Is there a complete gap above band 4 of a body-centred cubic lattice with space group I4₁32?

An atom in the infinite continuum has H = −∇² + V with

V = 1.5 [sin(x + y) + sin(x − y) + cyclic] + 1.5 (sin 3x cos y − cos 3x sin z + cyclic).

Lengths are in units of a/2π and energies of (2πħ/a)²/2m, for a cube of side a. Reciprocal vectors G = (h, j, l) have integer entries with h + j + l even, and |G|² = h² + j² + l². Bound Δ = min E₅(k) − max E₄(k), over the whole Brillouin zone of the primitive cell. “+ cyclic” adds the two images, under x → y → z → x, of all the terms before it in its sum.

Bounds are rounded outwards (lower ones down, upper ones up), and squared distances are rounded up. Percentages and bounds on Δ come from the printed numbers, unless marked “before rounding” or “by slope”.

Term by term V ≥ −(1.5×6 + 1.5×6) = −18, and subdividing the cell proves V ≥ v = −9.01. Treated as separate oscillators (uncertified), the wells give Δ ≈ 3.5.

well at (in units of π) | per primitive cell | V | curvatures κ | quanta √(2κ) | lowest level
(1/4, 3/4, 5/4) | 4 | −9.00 | 12.0, 21.0, 21.0 | 4.90, 6.48, 6.48 | −0.07
(0.18, 3/4, 0.68) | 12 | −3.06 | 3.77, 10.8, 15.3 | 2.75, 4.65, 5.53 | 3.41

Symmetry and time reversal leave 1/48 of the zone, a tetrahedron with corners Γ = (0, 0, 0), N = (1/2, 1/2, 0), P = (1/2, 1/2, 1/2) and H = (1, 0, 0), where |k|² ≤ 1. Plane waves up to a cutoff give upper bounds. On the rest H(k) ≥ d(G) = (|G| − |k|max)² − 9.01. If every d exceeds 0.9, subtracting Σ V|G⟩⟨G|V/(d − 0.9) over them (Schur) gives a lower matrix, whose levels below 0.9 are lower bounds at every k. Where a coarse search puts the edges, the two matrices give:

G² up to | waves | least d | E₄ at H | E₅ at (3/4, 1/4, 0)
4 | 19 | (√6 − 1.00)² − 9.01 ≈ −6.9 | ≤ 1.11, no lower bound | ≤ 1.49, no lower bound
10 | 79 | (√12 − 1.00)² − 9.01 ≈ −2.9 | ≤ −0.45, no lower bound | ≤ 0.69, no lower bound
16 | 141 | (√18 − 1.00)² − 9.01 ≈ 1.5 | [−4.70, −0.59] | [−2.43, 0.55]
26 | 321 | (√30 − 1.00)² − 9.01 ≈ 11.0 | [−0.808, −0.757] | [0.463, 0.477]
34 | 429 | (√36 − 1.00)² − 9.01 ≈ 16.0 | [−0.7855, −0.7771] | [0.4694, 0.4723]

With 429 waves, the symmetry points and corners show that Δ ≤ 0.58 + 0.79 = 1.37:

k | levels for V = 0 | lower bands, roughly | E₄ | E₅
Γ | 0, 2 (×12) | −2.6, −1.6, −1.6 | [−1.65, −1.63] | [0.76, 0.77]
N | 1/2 (×2), 3/2 (×4) | −2.5, −2.2, −1.6 | [−1.21, −1.19] | [0.58, 0.59]
P | 3/4 (×4), 11/4 (×12) | −2.4, −2.4, −1.4 | [−1.42, −1.40] | [0.68, 0.69]
H | 1 (×6) | −2.2, −2.2, −2.2 | [−0.79, −0.77] | [0.56, 0.58]

In between, use that H(k) − |k|² is affine in k. Cut the domain into eight cells and freeze the four lowest states of each centre. Their top Ritz value is at least E₄ and convex in k, so the corners prove E₄ ≤ −0.74:

corners (worst 6 cells) | top Ritz value there
(7/8, 0, 0), (7/8, 1/8, 0), (7/8, 1/8, 1/8), H | −0.78, −0.81, −0.81, −0.74
(3/4, 0, 0), (7/8, 1/8, 0), (7/8, 1/8, 1/8), (7/8, 0, 0) | −0.84, −0.81, −0.81, −0.78
(3/4, 0, 0), (3/4, 1/4, 0), (3/4, 1/4, 1/4), (7/8, 1/8, 1/8) | −0.79, −0.91, −0.96, −0.82
(3/4, 0, 0), (3/4, 1/4, 0), (7/8, 1/8, 1/8), (7/8, 1/8, 0) | −0.82, −0.91, −0.82, −0.81
(1/2, 0, 0), (3/4, 1/4, 0), (3/4, 1/4, 1/4), (3/4, 0, 0) | −0.99, −0.90, −0.91, −0.82
(1/2, 0, 0), N, P, (3/4, 1/4, 1/4) | −0.83, −1.08, −1.18, −0.96

For E₅, cut the domain afresh, and in each cell add to the lower matrix a large multiple of the projector on the centre's four lowest states. That has rank four, so the least eigenvalue μ is still at most E₅. For any point c, μ − |k − c|² is concave in k, so its least value at the corners bounds the whole cell. With rounded entries this gives E₅ ≥ 0.39:

corners (worst 6 cells) | μ there | c | squared distance to c | least difference
(1/2, 0, 0), N, (1/2, 1/4, 1/4), (3/4, 1/4, 1/4) | 0.45, 0.52, 0.53, 0.45 | (0.6, 0.18, 0.1) | 0.06, 0.13, 0.04, 0.05 | 0.39
(1/2, 0, 0), N, (3/4, 1/4, 1/4), (3/4, 1/4, 0) | 0.45, 0.52, 0.44, 0.45 | (0.61, 0.18, 0.11) | 0.06, 0.13, 0.05, 0.04 | 0.39
(1/2, 0, 0), (3/4, 1/4, 0), (3/4, 1/4, 1/4), (3/4, 0, 0) | 0.48, 0.45, 0.44, 0.46 | (0.66, 0.15, 0.15) | 0.08, 0.05, 0.03, 0.06 | 0.40
Γ, N, (1/4, 1/4, 1/4), (1/2, 0, 0) | 0.60, 0.49, 0.59, 0.47 | (0.38, 0.23, 0) | 0.20, 0.09, 0.08, 0.07 | 0.40
(3/4, 0, 0), (3/4, 1/4, 0), (3/4, 1/4, 1/4), H | 0.46, 0.45, 0.45, 0.49 | (0.82, 0.15, 0.12) | 0.05, 0.03, 0.04, 0.07 | 0.41
(1/2, 1/4, 1/4), N, P, (3/4, 1/4, 1/4) | 0.53, 0.50, 0.63, 0.45 | (0.66, 0.34, 0.16) | 0.05, 0.08, 0.17, 0.03 | 0.42

Conversely, E₄ ≥ −0.7855 at H and E₅ ≤ 0.4723 at (3/4, 1/4, 0), so Δ ≤ 1.2578. The slack is the distance to that, as a share of its size. Now bisect the worst cell repeatedly, each half keeping its parent's bound if that is better. Here the corner values and distances aren't rounded. For comparison, the last column uses only that √(E + 9.01) has slope at most 1 in k, with at least as many cells.

cells | max E₄ ≤ | min E₅ ≥ | Δ ≥ | slack | time | Δ ≥, by slope
1 + 1 | −0.23 | 0.08 | 0.31 | 75% | 0.8 s | −5.06
8 + 8 | −0.74 | 0.40 | 1.14 | 9.4% | 7.7 s | −2.02
40 + 40 | −0.777 | 0.452 | 1.229 | 2.3% | 33 s | −0.58
40 + 200 | −0.777 | 0.467 | 1.244 | 1.1% | 130 s | 0.30

So 1.244 ≤ Δ ≤ 1.2578, and the gap is complete. Before rounding, the cutoff's uncertainty in the two levels behind the upper bound makes up 82% of this interval. Discarding the cells whose bounds rule them out puts the maximum within 0.22 of H, up to symmetry. The symmetry points and corners alone overestimate Δ by at least 0.56 + 0.77 − 1.258 = 0.072. The oscillator estimate is about 2.8 times the gap.

The same proof at other depths gives:

V scaled by | max E₄ | min E₅ | Δ
0.25 | [1.58, 1.59] | [1.23, 1.25] | [−0.36, −0.33]
0.5 | [1.23, 1.24] | [1.11, 1.13] | [−0.13, −0.10]
0.75 | [0.53, 0.54] | [0.86, 0.88] | [0.32, 0.35]
1 | [−0.7855, −0.777] | [0.467, 0.4723] | [1.244, 1.2578]

The gap opens between 0.5 and 0.75 times this depth.